Uncertainty principles compared for a quadratic-plus-quartic potential in three dimensions

(a) A particle in three dimensions has H = −∇² + V with V = 9r⁴ + r²/4 (ħ²/2m = 1). E₀ is its lowest energy. Find which inequalities for the kinetic energy T bound E₀, and how well.
(b) As in (a), with V = 9r⁴ + r²/2.

Bounds are rounded outwards (lower ones down, upper ones up). Gaps and percentages come from the rounded numbers as printed.

(a) The ground state has no node, so work among radial states. Here ∇²ψ = ψ″ + 2ψ′/r, with weight r².

The radial field r^q has divergence (q + 2)r^(q − 1), so Cauchy–Schwarz gives 4T⟨r^(2q)⟩ ≥ (q + 2)²⟨r^(q − 1)⟩². The power means ⟨r^k⟩^(1/k) grow with k.

Hardy, q = −1. T ≥ (1/4)⟨1/r²⟩, so H ≥ U = 9r⁴ + r²/4 + 1/(4r²), and
  r²(U − 8/5) = 9r⁶ + r⁴/4 − 8r²/5 + 1/4 = (r² − 1/5)²(9r² + 7/40) + (147/40)(r² − 9/35)² ≥ 0
gives E₀ ≥ 8/5 = 1.6.

Coulomb, q = 0. With s = 1/⟨1/r⟩, T ≥ 1/s², while ⟨r⁴⟩ ≥ s⁴ and ⟨r²⟩ ≥ s². So ⟨H⟩ ≥ F = 9s⁴ + s²/4 + 1/s², and
  s²(F − 4) = 9s⁶ + s⁴/4 − 4s² + 1 = 9s²(s² − 1/3)² + (25/4)(s² − 2/5)² ≥ 0
gives E₀ ≥ 4.

Heisenberg, q = 1. With s = √⟨r²⟩, T ≥ 9/(4s²), while ⟨r⁴⟩ ≥ s⁴ and ⟨r²⟩ = s². So ⟨H⟩ ≥ F = 9s⁴ + s²/4 + 9/(4s²), and
  s²(F − 41/6) = 9s⁶ + s⁴/4 − 41s²/6 + 9/4 = (s² − 1/2)²(9s² + 107/12) + (1/3)(s² − 1/4)² ≥ 0
gives E₀ ≥ 41/6 > 6.833.

Upper bound. The mean energy of any trial state is at least E₀. The state ψ = e^(−ar²/2) has ⟨rⁿ⁺²⟩/⟨rⁿ⟩ = (n + 3)/(2a), and kinetic energy 3a/2. So ⟨H⟩ = 3a/2 + 135/(4a²) + 3/(8a), which has a minimum near a = 3.58, and a = 7/2 gives E₀ ≤ 21/4 + 135/49 + 3/28 = 795/98 < 8.113.

A more flexible state does better. Take ψ = (1 + 3r²/2)φ with φ = e^(−21r²/8), so that ψ′/φ = −63r³/8 − 9r/4. Averaging over the normalized φ², ⟨rⁿ⁺²⟩/⟨rⁿ⟩ = 2(n + 3)/21, so ⟨r²⟩ = 2/7, ⟨r⁴⟩ = 20/147, ⟨r⁶⟩ = 40/441 and ⟨r⁸⟩ = 80/1029. Then
  norm = ⟨9r⁴/4 + 3r² + 1⟩ = 15/49 + 6/7 + 1 = 106/49
  kinetic = ⟨3969r⁶/64 + 567r⁴/16 + 81r²/16⟩ = 45/8 + 135/28 + 81/56 = 333/28
  potential = ⟨81r⁸/4 + 441r⁶/16 + 39r⁴/4 + r²/4⟩ = 540/343 + 5/2 + 65/49 + 1/14 = 1877/343
and E₀ ≤ (333/28 + 1877/343)/(106/49) = 23825/2968 < 8.028.

So 6.833 ≤ E₀ ≤ 8.028, a gap of 15% of the zero-point energy. Numerically (uncertified) E₀ ≈ 8.0116. On the same scale the lower bounds 1.600, 4.000 and 6.833 miss it by 80%, 50% and 15%, and the upper bounds 8.113 and 8.028 by 1.3% and 0.20%.

(b) Hardy, q = −1. T ≥ (1/4)⟨1/r²⟩, so H ≥ U = 9r⁴ + r²/2 + 1/(4r²), and
  r²(U − 13/8) = 9r⁶ + r⁴/2 − 13r²/8 + 1/4 = 9r²(r² − 1/4)² + 5(r² − 7/32)² + 11/1024 ≥ 0
gives E₀ ≥ 13/8 = 1.625.

Coulomb, q = 0. With s = 1/⟨1/r⟩, T ≥ 1/s², while ⟨r⁴⟩ ≥ s⁴ and ⟨r²⟩ ≥ s². So ⟨H⟩ ≥ F = 9s⁴ + s²/2 + 1/s², and
  s²(F − 131/32) = 9s⁶ + s⁴/2 − 131s²/32 + 1 = (s² − 3/8)²(9s² + 227/32) + (5/32)(s² − 1/8)² ≥ 0
gives E₀ ≥ 131/32 > 4.0937.

Heisenberg, q = 1. With s = √⟨r²⟩, T ≥ 9/(4s²), while ⟨r⁴⟩ ≥ s⁴ and ⟨r²⟩ = s². So ⟨H⟩ ≥ F = 9s⁴ + s²/2 + 9/(4s²), and
  s²(F − 279/40) = 9s⁶ + s⁴/2 − 279s²/40 + 9/4 = (s² − 1/2)²(9s² + 639/80) + (121/80)(s² − 9/22)² ≥ 0
gives E₀ ≥ 279/40 = 6.975.

Upper bound. The state ψ = e^(−ar²/2) has ⟨rⁿ⁺²⟩/⟨rⁿ⟩ = (n + 3)/(2a), and kinetic energy 3a/2. So ⟨H⟩ = 3a/2 + 135/(4a²) + 3/(4a), which has a minimum near a = 3.60, and a = 7/2 gives E₀ ≤ 21/4 + 135/49 + 3/14 = 1611/196 < 8.2194.

A more flexible state does better. Take ψ = (1 + 4r²/3)φ with φ = e^(−5r²/2), so that ψ′/φ = −20r³/3 − 7r/3. Averaging over the normalized φ², ⟨rⁿ⁺²⟩/⟨rⁿ⟩ = (n + 3)/10, so ⟨r²⟩ = 3/10, ⟨r⁴⟩ = 3/20, ⟨r⁶⟩ = 21/200 and ⟨r⁸⟩ = 189/2000. Then
  norm = ⟨16r⁴/9 + 8r²/3 + 1⟩ = 4/15 + 4/5 + 1 = 31/15
  kinetic = ⟨400r⁶/9 + 280r⁴/9 + 49r²/9⟩ = 14/3 + 14/3 + 49/30 = 329/30
  potential = ⟨16r⁸ + 224r⁶/9 + 31r⁴/3 + r²/2⟩ = 189/125 + 196/75 + 31/20 + 3/20 = 4369/750
and E₀ ≤ (329/30 + 4369/750)/(31/15) = 6297/775 < 8.1252.

So 6.9750 ≤ E₀ ≤ 8.1252, a gap of 14% of the zero-point energy. Numerically (uncertified) E₀ ≈ 8.11878. On the same scale the lower bounds 1.6250, 4.0937 and 6.9750 miss it by 80%, 50% and 14%, and the upper bounds 8.2194 and 8.1252 by 1.2% and 0.079%.